Energy bounds for the spin-½ XXZ chain with Fibonacci bonds

An infinite chain has spins Sₙ of length ½ (ħ = 1). A bond of type A adds SˣₙSˣₙ₊₁ + SʸₙSʸₙ₊₁ + 2 SᶻₙSᶻₙ₊₁ to H, and one of type B adds 0.75 (SˣₙSˣₙ₊₁ + SʸₙSʸₙ₊₁) + 1.5 SᶻₙSᶻₙ₊₁. The letters are those of the infinite word that A → AB, B → A generates. Bound the ground-state energy per site, e.

Bounds are rounded outwards (lower ones down, upper ones up). Gaps come from the printed bounds.

The word begins ABAABABAABAABABAABABAABA. The letter counts transform by [[1, 1], [1, 0]], with leading eigenvalue (1 + √5)/2, so A and B have frequencies (−1 + √5)/2 and (3 − √5)/2. Counting longer words in the substituted ones gives theirs likewise. Share each term equally among the windows of three spins that hold it. H is the sum of the windows' operators, so e is at least the mean of their lowest levels.

bonds | frequency | operator | lowest level
AA | −2 + √5 | 0.5 (Sˣ₁Sˣ₂ + Sʸ₁Sʸ₂) + Sᶻ₁Sᶻ₂ + 0.5 (Sˣ₂Sˣ₃ + Sʸ₂Sʸ₃) + Sᶻ₂Sᶻ₃ | −(1 + √3)/4 ≈ −0.6830
AB | (3 − √5)/2 | 0.5 (Sˣ₁Sˣ₂ + Sʸ₁Sʸ₂) + Sᶻ₁Sᶻ₂ + 0.375 (Sˣ₂Sˣ₃ + Sʸ₂Sʸ₃) + 0.75 Sᶻ₂Sᶻ₃ | −(7 + 3√17)/32 ≈ −0.6053
BA | (3 − √5)/2 | 0.375 (Sˣ₁Sˣ₂ + Sʸ₁Sʸ₂) + 0.75 Sᶻ₁Sᶻ₂ + 0.5 (Sˣ₂Sˣ₃ + Sʸ₂Sʸ₃) + Sᶻ₂Sᶻ₃ | −(7 + 3√17)/32 ≈ −0.6053

So e ≥ −0.6237.

On four spins equal shares give −0.6620. Shares may depend on the word, if they still add up along the chain. These optimized and rounded ones do better:

bonds | frequency | operator | lowest level
AAB | −2 + √5 | 0.3 (Sˣ₁Sˣ₂ + Sʸ₁Sʸ₂) + 0.7 Sᶻ₁Sᶻ₂ + 0.7 (Sˣ₂Sˣ₃ + Sʸ₂Sʸ₃) + 1.3 Sᶻ₂Sᶻ₃ + 0.35 (Sˣ₃Sˣ₄ + Sʸ₃Sʸ₄) + 0.7 Sᶻ₃Sᶻ₄ | −0.9221
ABA | (3 − √5)/2 | 0 | 0
BAA | −2 + √5 | 0.4 (Sˣ₁Sˣ₂ + Sʸ₁Sʸ₂) + 0.8 Sᶻ₁Sᶻ₂ + 0.7 (Sˣ₂Sˣ₃ + Sʸ₂Sʸ₃) + 1.3 Sᶻ₂Sᶻ₃ + 0.3 (Sˣ₃Sˣ₄ + Sʸ₃Sʸ₄) + 0.7 Sᶻ₃Sᶻ₄ | −0.9568
BAB | (7 − 3√5)/2 | 0.4 (Sˣ₁Sˣ₂ + Sʸ₁Sʸ₂) + 0.8 Sᶻ₁Sᶻ₂ + Sˣ₂Sˣ₃ + Sʸ₂Sʸ₃ + 2 Sᶻ₂Sᶻ₃ + 0.35 (Sˣ₃Sˣ₄ + Sʸ₃Sʸ₄) + 0.7 Sᶻ₃Sᶻ₄ | −(7 + 3√17)/16 ≈ −1.2106

So e ≥ −0.6202.

On five spins equal shares give −0.6030. These optimized and rounded ones do better:

bonds | frequency | operator | lowest level
AABA | −2 + √5 | 0.2 (Sˣ₁Sˣ₂ + Sʸ₁Sʸ₂) + 0.35 Sᶻ₁Sᶻ₂ + 0.3 (Sˣ₂Sˣ₃ + Sʸ₂Sʸ₃) + 0.75 Sᶻ₂Sᶻ₃ + 0.2 (Sˣ₃Sˣ₄ + Sʸ₃Sʸ₄) + 0.55 Sᶻ₃Sᶻ₄ + 0.15 (Sˣ₄Sˣ₅ + Sʸ₄Sʸ₅) + 0.2 Sᶻ₄Sᶻ₅ | −0.5781
ABAA | −2 + √5 | 0.15 (Sˣ₁Sˣ₂ + Sʸ₁Sʸ₂) + 0.2 Sᶻ₁Sᶻ₂ + 0.25 (Sˣ₂Sˣ₃ + Sʸ₂Sʸ₃) + 0.55 Sᶻ₂Sᶻ₃ + 0.3 (Sˣ₃Sˣ₄ + Sʸ₃Sʸ₄) + 0.75 Sᶻ₃Sᶻ₄ + 0.2 (Sˣ₄Sˣ₅ + Sʸ₄Sʸ₅) + 0.35 Sᶻ₄Sᶻ₅ | −0.5893
ABAB | (7 − 3√5)/2 | 0.15 (Sˣ₁Sˣ₂ + Sʸ₁Sʸ₂) + 0.2 Sᶻ₁Sᶻ₂ + 0.25 (Sˣ₂Sˣ₃ + Sʸ₂Sʸ₃) + 0.5 Sᶻ₂Sᶻ₃ + 0.35 (Sˣ₃Sˣ₄ + Sʸ₃Sʸ₄) + 0.8 Sᶻ₃Sᶻ₄ + 0.15 (Sˣ₄Sˣ₅ + Sʸ₄Sʸ₅) + 0.25 Sᶻ₄Sᶻ₅ | −0.5777
BAAB | −2 + √5 | 0.15 (Sˣ₁Sˣ₂ + Sʸ₁Sʸ₂) + 0.2 Sᶻ₁Sᶻ₂ + 0.35 (Sˣ₂Sˣ₃ + Sʸ₂Sʸ₃) + 0.7 Sᶻ₂Sᶻ₃ + 0.35 (Sˣ₃Sˣ₄ + Sʸ₃Sʸ₄) + 0.7 Sᶻ₃Sᶻ₄ + 0.15 (Sˣ₄Sˣ₅ + Sʸ₄Sʸ₅) + 0.2 Sᶻ₄Sᶻ₅ | −0.6066
BABA | (7 − 3√5)/2 | 0.15 (Sˣ₁Sˣ₂ + Sʸ₁Sʸ₂) + 0.25 Sᶻ₁Sᶻ₂ + 0.35 (Sˣ₂Sˣ₃ + Sʸ₂Sʸ₃) + 0.8 Sᶻ₂Sᶻ₃ + 0.2 (Sˣ₃Sˣ₄ + Sʸ₃Sʸ₄) + 0.5 Sᶻ₃Sᶻ₄ + 0.15 (Sˣ₄Sˣ₅ + Sʸ₄Sʸ₅) + 0.2 Sᶻ₄Sᶻ₅ | −0.5695

So e ≥ −0.5862.

From above, cut the chain into blocks in symmetrized ground states, so that cut bonds average to zero. For example, open blocks have ground energies −1.000 for A, −0.750 for B, −1.964 for AAB, −2.103 for ABA and −1.750 for BAB. Optimized cuts give e ≤ −0.454 for blocks of up to 2 spins, −0.499 for 4, −0.519 for 6, −0.535 for 8, −0.537 for 10, −0.540 for 12 and −0.544 for 14. With up to six, the main blocks are AABAA (54% of the spins), ABAA (28%) and A (18%). After 15 substitutions A and B become blocks of 1597 and 987 spins that tile the chain with the frequencies of A and B. On them, matrix-product states of bond dimension 16 have energies of at most −898.01 and −554.71, so the mean energy over the mean length gives e ≤ −0.562.

In the optimized lower bounds below, each window may pass to the next any operator on their common spins, which can beat the shares printed above. A gap is the distance to −0.562, as a fraction of |e| ≈ 0.562.

spins | words | equal shares | gap | optimized | gap | time
3 | 3 | −0.6237 | 11% | −0.6237 | 11% | 0.1 s
4 | 4 | −0.6620 | 18% | −0.6201 | 10% | 0.3 s
5 | 5 | −0.6030 | 7.3% | −0.586 | 4.3% | 0.5 s
6 | 6 | −0.618 | 10% | −0.583 | 3.7% | 0.9 s
7 | 7 | −0.593 | 5.5% | −0.574 | 2.1% | 7 s

Hence −0.574 ≤ e ≤ −0.562. The lower bound comes from the optimized windows of seven spins in this table, by a separate certificate that is not printed.